Two-electron density-matrix bounds for dioxygen difluoride (FOOF), (4e, 4o)

The model geometry is C2, with these bond lengths in Å: O1–F1, O2–F2 1.47; O1–O2 1.24. Angle: F1–O1–O2 109°. Dihedral: F1–O1–O2–F2 −87°. H is the Coulomb Hamiltonian of 4 electrons in the 4 natural orbitals of a ¹A CASSCF/cc-pVDZ solution, with 15 inner orbitals (8 a, 7 b) kept full. This finite model is defined by its integrals in double precision, and its lower bounds say nothing about the continuum.

Orbitals (C2 labels; main atomic weights):
1 (a): σ(O–F); F 2p 54%, O 2p 44%
2 (b): σ(O–F); F 2p 56%, O 2p 44%
3 (b): σ*(O–F); O 2p 52%, F 2p 41%
4 (a): σ*(O–F); O 2p 52%, F 2p 40%

The determinant Φ with occupations |2200⟩ lies at −348.2240 hartree. E is H's lowest singlet eigenvalue, in millihartree (mEh) from there, and −E will be called the correlation energy. How closely does each positivity condition bound E, and what does it forbid?

Energy bounds are rounded outwards (lower ones down, upper ones up). The gaps and percentages that follow come from the printed numbers, and are rounded down where marked ≥.

⟨H⟩ is linear in the one- and two-electron density matrices (the moments), so its minimum under conditions that every state obeys is a lower bound, here certified in interval arithmetic. The minimizing moments are called the optimum. With annihilators a, occupations n = a†a and their total N, ⟨B†B⟩ ≥ 0 for any linear combination B of monomials aa (D), a†a† (Q) or a†a (G). For aaa (T1) or a†aa (T2), the three-electron terms cancel in ⟨B†B + BB†⟩ ≥ 0. The moments are spin-invariant, and obey the sum rules ⟨X(N − 4)⟩ = ⟨XS_z⟩ = 0 for X = 1 or a†a. So the 4 electrons form 3 singlet and 3 triplet pairs, as do the 4 holes. The 50 distinct moments fill blocks of these sizes.
operators | A | B
D, Q, spin 0 | 6 | 4
D, Q, spin 1 | 2 | 4
G, spin 0 | 8 | 8
G, spin 1 | 8 | 8
T1, spin 1/2 | 10 | 10
T1, spin 3/2 | 2 | 2
T2, spin 1/2 | 32 | 32
T2, spin 3/2 | 12 | 12

H couples Φ by V = 262 mEh to a function with occupations |1111⟩ that lies Δ = 1482 above it, so those two alone reach about Δ/2 − √(V² + Δ²/4) = −45. Full CI (12 ¹A functions) gives a state Ψ with the leading weights |2200⟩ 0.882, |1111⟩ 0.057, |2020⟩ 0.017, |0202⟩ 0.016, |2002⟩ 0.012, |0220⟩ 0.012 and occupations 1.879, 1.878, 0.122, 0.121. Ψ proves E ≤ −132.7950 and is numerically exact, so a lower bound's gap to that is its own slack. Among cheaper upper bounds, CISD (9 functions) gives −125.5 and CISDT (11 functions) gives −125.6.

In the ladder, Pauli caps each spin orbital at one electron. An eigenvalue is the least value of a condition's mean square over B with coefficients of norm 1, and the last column has those below −10⁻⁵ of the next two conditions, at each optimum.
conditions | E ≥ | gap | gap over −E | seconds | eigenvalues
D | −885 | 752.205 | 566% | 0.02 | Q −0.99, G −2.0
D+Pauli | −885 | 752.205 | 566% | 0.02 | Q −0.99, G −2.0
DQ | −190.7 | 57.905 | 44% | 0.03 | G −0.42, T1 −0.19
DG | −133.243 | 0.448 | 0.34% | 0.05 | Q −0.043, T1 −0.027
DQG | −133.179 | 0.384 | 0.29% | 0.06 | T1 −0.0015, T2 −0.0026
DQG+T1 | −132.9262 | 0.1312 | 0.099% | 0.08 | T2 −0.00067
DQG+T2 | −132.8113 | 0.0163 | 0.012% | 0.1 | –
DQG+T1+T2 | −132.8113 | 0.0163 | 0.012% | 0.2 | –

The D+Pauli optimum violates Q, for example on orbitals 1, 2 [σ(O–F)]. Take B₁ = a†₂↑a†₂↓ and B₂ = a†₁↑a†₁↓.
rounded mean of | Ψ | D+Pauli
B₁†B₁ = (1−n₂↑)(1−n₂↓) = 1 − n₂↑ − n₂↓ + n₂↑n₂↓ | 0.033 | 0.457
B₂†B₂ = (1−n₁↑)(1−n₁↓) = 1 − n₁↑ − n₁↓ + n₁↑n₁↓ | 0.032 | 0.456
B₁†B₂ = a₂↓a₂↑a†₁↑a†₁↓ = a†₁↑a†₁↓a₂↓a₂↑ | 0.028 | −1.368
In the last column the cross term's size exceeds the Cauchy–Schwarz limit √(0.457×0.456) = 0.456. For B = B₁ + B₂, ⟨B†B⟩ = 0.457 + 0.456 − 2×1.368 = −1.823, against 0.121 in Ψ. In all, Q closes 92% of the D+Pauli gap. Imposing this 2×2 block alone gives E ≥ −597, or 41% of the gain from Q. All of Q on these 2 orbitals gives E ≥ −344, or 78% of that gain.

The DQ optimum violates G, for example on orbitals 1, 2 [σ(O–F)] and 3, 4 [σ*(O–F)]. Take B₁ = a†₄↑a₁↑, B₂ = a†₄↓a₁↓ and B₃ = a†₂↑a₃↑.
rounded mean of | Ψ | DQ
B₁†B₁ = n₁↑(1−n₄↑) = n₁↑ − n₁↑n₄↑ | 0.914 | 0.920
B₂†B₂ = n₁↓(1−n₄↓) = n₁↓ − n₁↓n₄↓ | 0.914 | 0.920
B₃†B₃ = (1−n₂↑)n₃↑ = n₃↑ − n₂↑n₃↑ | 0.035 | 0.080
B₁†B₂ = a†₁↑a₄↑a†₄↓a₁↓ = −a†₁↑a†₄↓a₄↑a₁↓ | 0.002 | 0.000
B₁†B₃ = a†₁↑a₄↑a†₂↑a₃↑ = −a†₁↑a†₂↑a₄↑a₃↑ | −0.008 | −0.271
B₂†B₃ = a†₁↓a₄↓a†₂↑a₃↑ = −a†₁↓a†₂↑a₄↓a₃↑ | −0.123 | −0.276
For B = B₁ + B₂ + 3B₃, the last column gives ⟨B†B⟩ = 0.920 + 0.920 + 9×0.080 + 2×0.000 − 6×0.271 − 6×0.276 = −0.722, against 1.361 in Ψ. In all, G closes 99.3% of the DQ gap. Imposing this 3×3 block alone gives E ≥ −174.4, or 28% of the gain from G.

The DG optimum violates Q, for example on orbitals 1 [σ(O–F)] and 4 [σ*(O–F)]. Take B₁ = a†₄↑a†₄↓ and B₂ = a†₁↑a†₁↓.
rounded mean of | Ψ | DG
B₁†B₁ = (1−n₄↑)(1−n₄↓) = 1 − n₄↑ − n₄↓ + n₄↑n₄↓ | 0.911 | 0.911
B₂†B₂ = (1−n₁↑)(1−n₁↓) = 1 − n₁↑ − n₁↓ + n₁↑n₁↓ | 0.032 | 0.009
B₁†B₂ = a₄↓a₄↑a†₁↑a†₁↓ = a†₁↑a†₁↓a₄↓a₄↑ | −0.126 | −0.138
In the last column the cross term's size exceeds the Cauchy–Schwarz limit √(0.911×0.009) = 0.091. For B = B₁ + 5B₂, ⟨B†B⟩ = 0.911 + 25×0.009 − 10×0.138 = −0.244, against 0.451 in Ψ. In all, Q closes 14% of the DG gap. Imposing this 2×2 block alone gives E ≥ −133.231, or 19% of the gain from Q. All of Q on these 2 orbitals gives E ≥ −133.230, or 20% of that gain.

The DQG optimum violates T1, for example on orbitals 1, 2 [σ(O–F)] and 3, 4 [σ*(O–F)]. Take B₁ = a₃↓a₃↑a₁↑ and B₂ = a₄↑a₃↓a₂↑ (braces are anticommutators).
rounded mean of | Ψ | DQG
{B₁†, B₁} = n₁↑n₃↑n₃↓ + (1−n₁↑)(1−n₃↑)(1−n₃↓) = 1 − n₁↑ − n₃↑ − n₃↓ + n₁↑n₃↑ + n₁↑n₃↓ + n₃↑n₃↓ | 0.0325 | 0.0428
{B₂†, B₂} = n₂↑n₃↓n₄↑ + (1−n₂↑)(1−n₃↓)(1−n₄↑) | 0.0301 | 0.0270
{B₁†, B₂} = −[n₃↓ + (1−n₃↓)]a†₁↑a†₃↑a₄↑a₂↑ = −a†₁↑a†₃↑a₄↑a₂↑ | 0.0313 | 0.0349
For B = 3B₁ − 4B₂, the last column gives ⟨B†B + BB†⟩ = 9×0.0428 + 16×0.0270 − 24×0.0349 = −0.0204, against 0.0229 in Ψ. In all, T1 closes 66% of the DQG gap. Imposing this 2×2 block alone gives E ≥ −133.090, or 35% of the gain from T1.

The DQG optimum violates T2, for example on orbitals 1, 2 [σ(O–F)] and 3, 4 [σ*(O–F)]. Take B₁ = a†₄↓a₃↑a₁↓ and B₂ = a†₃↓a₃↑a₂↓.
rounded mean of | Ψ | DQG
{B₁†, B₁} = n₁↓n₃↑(1−n₄↓) + (1−n₁↓)(1−n₃↑)n₄↓ = n₄↓ + n₁↓n₃↑ − n₁↓n₄↓ − n₃↑n₄↓ | 0.0327 | 0.0428
{B₂†, B₂} = n₂↓n₃↑(1−n₃↓) + (1−n₂↓)(1−n₃↑)n₃↓ | 0.0303 | 0.0269
{B₁†, B₂} = −[n₃↑ + (1−n₃↑)]a†₁↓a†₃↓a₄↓a₂↓ = −a†₁↓a†₃↓a₄↓a₂↓ | 0.0313 | 0.0349
In the last column the cross term's size exceeds the Cauchy–Schwarz limit √(0.0428×0.0269) = 0.0339. For B = 3B₁ − 4B₂, ⟨B†B + BB†⟩ = 9×0.0428 + 16×0.0269 − 24×0.0349 = −0.0220, against 0.0279 in Ψ. In all, T2 closes 96% of the DQG gap. Imposing this 2×2 block alone gives E ≥ −133.161, or 4.9% of the gain from T2.

T2 closes 88% of the DQG+T1 gap. Its eigenvalue −0.00067 at that optimum belongs to B = 0.40 n₃↑a₂↑ + 0.38 n₃↓a₂↑ + 0.36 n₄↓a₂↑ + 0.35 n₄↑a₂↑ + 0.25 a†₄↑a₃↑a₁↑ + …

The optima's moments, here and above, are uncertified. In this selection, n with no arrow counts both spins, and S is an orbital's spin.
rounded mean of | Ψ | DQG+T1+T2 | DQG+T1 | DQG | DQ
n₁ | 1.879 | 1.879 | 1.879 | 1.879 | 1.840
n₂ | 1.878 | 1.878 | 1.878 | 1.877 | 1.840
n₃ | 0.122 | 0.122 | 0.122 | 0.123 | 0.160
n₄ | 0.121 | 0.121 | 0.121 | 0.121 | 0.160
a†₃↑a†₃↓a₂↓a₂↑ | −0.129 | −0.129 | −0.129 | −0.147 | −0.266
a†₄↑a†₄↓a₁↓a₁↑ | −0.126 | −0.126 | −0.128 | −0.144 | −0.266
a†₄↑a†₄↓a₂↓a₂↑ | −0.112 | −0.111 | −0.111 | −0.109 | −0.018
S₁·S₂ | −0.042 | −0.043 | −0.045 | −0.039 | −0.004

So −132.8113 ≤ E ≤ −132.7950. CISD provably holds at least 125.5/133.179 ≥ 94.2% of the correlation energy by DQG, and 125.5/132.8113 ≥ 94.4% by DQG+T1+T2.